Is there a gap in a qubit chain with the move 101 ↔ 110?

Each site of an infinite chain has the states |0⟩, |1⟩, and H = Σhᵢ, where hᵢ acts on 3 consecutive sites as P₁ + P₂, with orthogonal projectors on
P₁: 2|101⟩ − 3|110⟩
P₂: the span of |001⟩, |011⟩, |111⟩
Bound Δ, the infimum of the positive spectrum over all finite defects and domain walls between zero-energy states.

All bounds are rounded outwards (lower ones down, upper ones up). The percentage width comes from the printed bounds, as does the percentage after “at least”, which is rounded down.

The moves conserve the count N(1). Up to period 3, the repeating pattern on which no term acts is 0.

Upper bounds. H maps a finite defect in such patterns only to other shapes and positions of it, and any positive level among these is at least Δ. A search of hundreds of defects for low levels gave these examples:
- …000 10011 000… and …000 100101 000… form a closed class, which stays in place. On it 13H = [[48,−6], [−6,30]]. Here the lowest level is (39 − 3√13)/13 ≤ 2.168.
- …000 11 000… and …000 101 000… form a closed class, which stays in place. On it 13H = [[35,−6], [−6,17]]. Here the lowest level is (26 − 3√13)/13 ≤ 1.168.
- …000 1 000… cannot move. On it H = 1.

On 4 sites, h₁+h₂ splits the strings on which it acts into connected classes:
0001 (and 2 more with this spectrum): 1
0011 (and 2 more with this spectrum): 2
0101 0110: [[4,−6], [−6,22]]/13, characteristic polynomial 13x² − 26x + 4, eigenvalues (13 − 3√13)/13, (13 + 3√13)/13
1010 1100: [[4,−6], [−6,9]]/13, eigenvalues 0, 1
1011 1101 1110: [[17,−6,0], [−6,13,−6], [0,−6,22]]/13, eigenvalues 7/13, 19/13, 2

On 5 sites, h₁+h₂+h₃ has these classes:
00001 (and 5 more with this spectrum): 1
00011 (and 1 more with this spectrum): 2
00101 00110: [[17,−6], [−6,35]]/13, characteristic polynomial 13x² − 52x + 43, eigenvalues (26 − 3√13)/13, (26 + 3√13)/13
00111 (and 2 more with this spectrum): 3
01010 01100: [[4,−6], [−6,22]]/13, characteristic polynomial 13x² − 26x + 4, eigenvalues (13 − 3√13)/13, (13 + 3√13)/13
01011 01101 01110: [[17,−6,0], [−6,26,−6], [0,−6,35]]/13, characteristic polynomial (x − 2)(169x² − 676x + 523), eigenvalues (26 − 3√17)/13, 2, (26 + 3√17)/13
10100 11000: [[4,−6], [−6,9]]/13, eigenvalues 0, 1
10101 10110 11001 11010 11100: [[8,−6,−6,0,0], [−6,26,0,−6,0], [−6,0,22,0,0], [0,−6,0,13,−6], [0,0,0,−6,22]]/13, eigenvalues 0.300, 0.686, 1.77, 1.89, …
10111 11011 11101 11110: [[30,−6,0,0], [−6,26,−6,0], [0,−6,26,−6], [0,0,−6,35]]/13, characteristic polynomial (x − 2)(x − 3)(169x² − 676x + 604), eigenvalues (26 − 6√2)/13, 2, (26 + 6√2)/13, 3

A short certificate, checked exactly, is M = 0.18{h₁,h₂} + 0.15{h₂,h₃} + 0.67{h₃,h₄} + 0.2{h₁,h₃} + 0.8{h₂,h₄} + {h₁,h₄} + ΣᵢΣ_P aᵢ(P) Pᵢ ≥ 0, where h = ΣP:
projector | a₁, a₂, a₃, a₄ | 1 − Σa
P₁ | 0.2, 0.7, −0.1, −0.28 | 0.48
P₂ | 0.04, 0.01, 0.4, 0.07 | 0.48
The anticommutators have total weight 1 at each distance up to 3, as in H², and farther terms commute and have products ≥ 0. So the translates of M add up to at most H² − 0.48H, and Δ ≥ 0.48.

Lower bounds. Let εₘ be the least nonzero level of m consecutive terms with open ends. Terms more than 2 apart commute, so their products are ≥ 0, and ‖h‖ ≤ 1. Squaring the block and adding its translates, as Knabe did, then gives Δ ≥ (mεₘ − 2²)/(m − 2), which no length below makes positive. More flexibly, a semidefinite program makes Σᵢⱼhᵢhⱼ/(m − |i − j|) − γΣhᵢ/m + Y⊗1 − 1⊗Y ≥ 0 on the block, where Y acts on the excited states of m − 1 terms, within each class of strings that they connect. Over all translates Y cancels and only distant products are missing, so H² ≥ γH and Δ ≥ γ.
m | largest matrix | εₘ ≥ | in the class of | unknowns in Y | γ | seconds
3 | 5 | 0.1679 | 01010 | 16 | 0.105 | 0.07
4 | 9 | 0.1679 | 010100 | 49 | 0.672 | 0.1
5 | 14 | 0.1679 | 0101000 | 140 | 0.982 | 0.3
6 | 28 | 0.1679 | 01010000 | 420 | 0.999999 | 0.5
7 | 48 | 0.1679 | 010100000 | – | not run | 0.06
8 | 90 | 0.1679 | 0101000000 | – | not run | 0.1
9 | 165 | 0.1679 | 01010000000 | – | not run | 0.2

What mattered at m = 6. Each version of that inequality is limited by a worst block state (uncertified), whose products at distance 0, 1, … add up to about the best γ, in units of its energy. With Y = 0 it has 50, 50, ≈0, ≈0, ≈0, ≈0% of its energy on successive terms, whereas Y forces equal shares.
version | % of its energy in the leading parts of h | products by distance | γ
Y = 0 | P₁: 50, P₂: 50 | 1.0000, −0.9985, ≈0, ≈0, ≈0, ≈0 | 0.00153
no products beyond distance 2 | P₂: 53, P₁: 47 | 1.000, −0.446, −0.346 | 0.207
full | P₂: 100 | 1.000, ≈0, ≈0, ≈0, ≈0, ≈0 | 0.999999

So 0.999999 ≤ Δ ≤ 1, a width of under 0.001% of the upper bound. The level ε₉ ≤ 0.1680, with 50, 50, ≈0, ≈0, ≈0, ≈0, ≈0, ≈0, ≈0% of its energy on successive terms, lies at least 83% below Δ: the ends put it inside the bulk gap.